Ten quantum particles joined as a tree with five leaves: bounds from springs

Ten distinguishable particles of mass 1, except that number 2 has mass 4, move in the three-dimensional continuum at zero total momentum. They are bonded along 1–2, 1–3, 2–6, 2–9, 2–10, 3–4, 3–5, 6–7, 7–8, and H = Σpᵢ²/2mᵢ + Σ_bonds v(r), with ħ = 1. Bound the ground-state energy E for v = ln r and v = r⁶.

Bounds are rounded outwards (lower ones down, upper ones up), and the constants in their formulas in the safe direction. Percentages come from the printed numbers.

If the kinetic energy is at least Σap², with each p conjugate to its bond, then E is at least the sum of the lowest levels e(a) of ap² + v. The naive split divides each particle's 1/2m equally among its bonds. Any springs kr²/2 on the bonds give a split that wastes nothing: if their ground state has ⟨r²⟩ = (3/2)D on a bond, then a = kD²/2 and p = Σₗ⟨rₗ·r⟩pₗ/⟨r²⟩ (optimized Hall–Post). In the tables D, a and e are rounded down in turn, and sums count each bond of a row. For k = 1 the normal modes' z = ω² solve (z − 1)²(4z⁷ − 52z⁶ + 264z⁵ − 666z⁴ + 876z³ − 569z² + 152z − 13) = 0, and are 0.163, 0.316, 1, 1, 1.34, 1.64, 2.12, 3.29, 4.13, so Σω = ΣD ≈ 10.71.
bonds | naive a | D | a
1–2 | 1/4 + 1/32 = 9/32 | 0.98587 | 0.48596
1–3 | 1/4 + 1/6 = 5/12 | 1.23097 | 0.75764
2–6 | 1/32 + 1/4 = 9/32 | 0.99669 | 0.49669
2–9, 2–10 | 1/32 + 1/2 = 17/32 | 1.10167 | 0.60683
3–4, 3–5 | 1/6 + 1/2 = 2/3 | 1.32696 | 0.88041
6–7 | 1/4 + 1/4 = 1/2 | 1.27874 | 0.81758
7–8 | 1/4 + 1/2 = 3/4 | 1.35618 | 0.91961

For v = ln r, scaling gives e(a) ≥ 1.04433 + (ln a)/2. The best springs obey k ∝ 1/D, solved by iteration (0.1 s) and rounded.
bond | naive e | e at k = 1 | tuned k | D | a | e
1–2 | 0.4100 | 0.68351 | 1 | 1.0091 | 0.5091 | 0.70677
1–3 | 0.6065 | 0.90555 | 0.69 | 1.4657 | 0.7411 | 0.89452
2–6 | 0.4100 | 0.69443 | 0.98 | 1.0294 | 0.5192 | 0.71659
2–9 (×2) | 0.7280 | 0.79457 | 0.84 | 1.2012 | 0.6060 | 0.79389
3–4 (×2) | 0.8415 | 0.98064 | 0.58 | 1.7348 | 0.8727 | 0.97624
6–7 | 0.6977 | 0.94362 | 0.64 | 1.5760 | 0.7948 | 0.92949
7–8 | 0.9004 | 1.00242 | 0.56 | 1.8034 | 0.9106 | 0.99750
Summing over bonds gives E ≥ 6.1636 (naive), 7.77995 (k = 1) and 7.78513 (tuned k). Parabolas α + 0.437 kr²/2 that touch v lie above it, so envelope theory gives Σα + (3/2)Σω ≤ 0.6530 + 13.6175 × √0.437, and E ≤ 9.6550. A Gaussian with variances sD has ⟨H⟩ ≤ 3.4044/s + 4.5 ln s + 4.7502, so E ≤ 7.9947 at s = 0.757. Write it as exp(−ρ²/4s). Any function of this hyperradius ρ sees at most −0.50436∇² + 9 ln ρ − 9.9123 in 27 dimensions, the operator that reproduces those terms, so E ≤ 7.9668. On a tree, a product of two-body ground states has no cross terms, so E ≤ 4 e(5/8) + 5 e(1) ≤ 8.4591, as e(1) ≤ 1.04434.
Thus 7.78513 ≤ E ≤ 7.9668. Relative to ⟨T⟩ = 4.5, the three splits fall short by 40%, 4.2% and 4.0%, and the envelope misses by 38%. Tuning the springs closes 3% of the gap left at k = 1.

For v = r⁶, scaling gives e(a) ≥ 4.33859 a^(3/4). The best springs obey k ∝ D², solved by iteration (0.1 s) and rounded.
bond | naive e | e at k = 1 | tuned k | D | a | e
1–2 | 1.675 | 2.5252 | 0.71 | 1.15013 | 0.46959 | 2.4611
1–3 | 2.250 | 3.5232 | 0.91 | 1.30090 | 0.77001 | 3.5663
2–6 | 1.675 | 2.5669 | 0.72 | 1.15605 | 0.48112 | 2.5063
2–9 (×2) | 2.699 | 2.9829 | 0.81 | 1.22475 | 0.60750 | 2.9854
3–4 (×2) | 3.200 | 3.9433 | 0.98 | 1.34293 | 0.88369 | 3.9543
6–7 | 2.579 | 3.7303 | 0.95 | 1.32365 | 0.83222 | 3.7803
7–8 | 3.496 | 4.0742 | 1 | 1.35900 | 0.92344 | 4.0870
Summing over bonds gives E ≥ 23.473 (naive), 30.2722 (k = 1) and 30.2804 (tuned k). Parabolas α + 5 kr²/2 that touch v lie below it, so envelope theory gives Σα + (3/2)Σω ≥ −11.262 + 15.098 × √5, and E ≥ 22.498. A Gaussian with variances sD has ⟨H⟩ ≤ 3.7746/s + 1954.7 s³, so E ≤ 31.597 at s = 0.159. Functions of its hyperradius see at most −0.55920∇² + 0.080530 ρ⁶ in 27 dimensions, so E ≤ 31.329. On a tree, a product of two-body ground states has no cross terms, so E ≤ 4 e(5/8) + 5 e(1) ≤ 33.892, as e(1) ≤ 4.3386.
Thus 30.2804 ≤ E ≤ 31.329. Relative to the best upper bound, the three splits fall short by 25%, 3.4% and 3.3%, and the envelope misses by 28%. Tuning the springs closes under 1% of the gap left at k = 1.